Cutting a square antiprism into fragments: lower bounds in the extended Hubbard model

The eight sites have one orbital each, and the 16 bonds are 1–2–…–8, 1–3, 1–7, 1–8, 2–4, 2–8, 3–5, 4–6, 5–7 and 6–8. The Hamiltonian is H = −t Σ hᵢⱼ + U Σ nᵢ↑nᵢ↓ + V Σ (nᵢ − 1)(nⱼ − 1), where hᵢⱼ = Σσ (c†ᵢσ cⱼσ + h.c.) hops along a bond. Here t = 1, U = 4 and V = 1.5 on the bonds, so energies are in units of t.

We bound E₀, the lowest energy of this finite lattice model with eight electrons, using interacting pieces of at most five sites.

Bounds are rounded outwards (lower ones down, upper ones up, after a tiny safety margin that can shift even round values). Gaps and percentages come from the printed numbers.

From above, the best determinant found, which breaks spin symmetry with |n↑ − n↓| up to 0.11, gives −7.908 and a Lanczos vector of spin 0 over 4900 determinants gives E₀ ≤ −9.041, with a hopping energy of −12.9. For a lower bound, put xᵢ = nᵢ − 1 and qᵢ = xᵢ²/2. Since Σxᵢ = 0, the on-site terms equal 4Σqᵢ, and any multiple μΣxᵢ can be subtracted. If H is cut into pieces, E₀ is at least the sum of their lowest eigenvalues, each taken over all electron numbers N and spins S (Anderson's bound).

Start with the connected triples. Each term is shared equally among those of the 32 pieces that contain it. Here μ = 0.6. Like pieces share a row.

piece | how many | N, S | energy ≥
−0.25(h₁₂ + h₂₃) − 0.2h₁₃ + (1/3)(q₁ + q₂ + q₃) − 0.05(x₁ + x₂ + x₃) + 0.375(x₁x₂ + x₂x₃) + 0.3x₁x₃ | 8 | 3, 1/2 | −0.754
−0.25h₁₂ − 0.2h₂₄ + (1/3)(q₁ + q₂ + q₄) − 0.05(x₁ + x₂ + x₄) + 0.375x₁x₂ + 0.3x₂x₄ | 16 | 4, 0 | −0.628
−0.2(h₁₃ + h₃₅) + (1/3)(q₁ + q₃ + q₅) − 0.05(x₁ + x₃ + x₅) + 0.3(x₁x₃ + x₃x₅) | 8 | 4, 0 | −0.522

So E₀ ≥ −8×0.754 − 16×0.628 − 8×0.522 = −20.256. The pieces' ground states disagree: ⟨h₁₃⟩ is 0.29 in {1, 2, 3} but 1.31 in {1, 3, 7} (the symmetry-averaged trial state has 0.93), and ⟨q₁⟩ is 0.191 in {1, 2, 3} but 0.388 in {1, 6, 7} (the trial state has 0.199). Moving a little of a term to the piece where it contributes the higher energy raises the sum.

The next table tunes the shares, then adds a free-electron piece that spans the whole graph (its minimum is −Σ|one-electron levels|), and then lets overlapping pieces trade terms Sᵢ·Sⱼ, xᵢxⱼ and longer hops that cancel in the sum. Each entry has its own tuned μ.

pieces | how many | sites in each | equal | tuned | free piece | trades | gap/hopping energy | seconds
bonds | 16 | 2 | −36.25 | −36.25 | −21.13 | −21.13 | 94% | 0.2
stars (a site and its neighbours) | 8 | 5 | −11.79 | −10.39 | −10.31 | −9.96 | 7.1% | 1.8
connected triples | 32 | 3 | −20.16 | −15.50 | −12.87 | −12.87 | 30% | 0.9
triangles and squares | 10 | 3–4 | −15.06 | −14.30 | −12.41 | −12.41 | 26% | 0.9
connected sets of four | 58 | 4 | −19.59 | −11.65 | −11.45 | −11.19 | 17% | 3.1
fused triangles and squares (joined in pairs where they share a bond) | 16 | 4–5 | −13.85 | −11.41 | −11.00 | −10.95 | 15% | 1.2

For the stars, the three steps remove 51%, 3% and 13% of the equal shares' gap.

Here is a whole certificate on the stars, with the shares from the column “trades” rounded. Here μ = 0.12. Copies are images under the symmetries of H. A piece's slack is its mean in the symmetry-averaged trial state less its bound.

piece | copies | N, S | energy ≥ | slack
−0.23(h₁₂ + h₁₃ + h₃₅ + h₄₅) − 0.14h₁₅ − 0.27(h₂₃ + h₃₄) − 0.25h₂₄ + 0.36(q₁ + q₅) + 0.62(q₂ + q₄) + 2.04q₃ − 0.02(x₁ + x₂ + x₄ + x₅) − 0.32x₃ + 0.15(x₁x₂ + x₄x₅) + 0.55(x₁x₃ + x₃x₅) + 0.6(x₂x₃ + x₃x₄) + 0.4x₂x₄ − 0.04(S₁·S₂ + S₄·S₅) − 0.05(S₁·S₃ + S₃·S₅) + 0.04(S₂·S₃ + S₃·S₄) + 0.1S₂·S₄ | 8 | 4, 1 | −0.961 | 0.105
−0.29(h₁₃ + h₁₇ + h₂₄ + h₂₈ + h₃₅ + h₄₆ + h₅₇ + h₆₈) + 0.28(h₁₅ + h₂₆ + h₃₇ + h₄₈) + 0.28(x₁ + x₂ + x₃ + x₄ + x₅ + x₆ + x₇ + x₈) | 1 | free | −2.321 | 0.128

So E₀ ≥ −8×0.961 − 2.321 = −10.009. The slacks of all copies add up to 0.968, which is this certificate's gap, and 87% of that lies in the piece on {1, 2, 3, 4, 5} and its images. The best entry in the table of all the cuts gives −9.96 ≤ E₀ ≤ −9.041.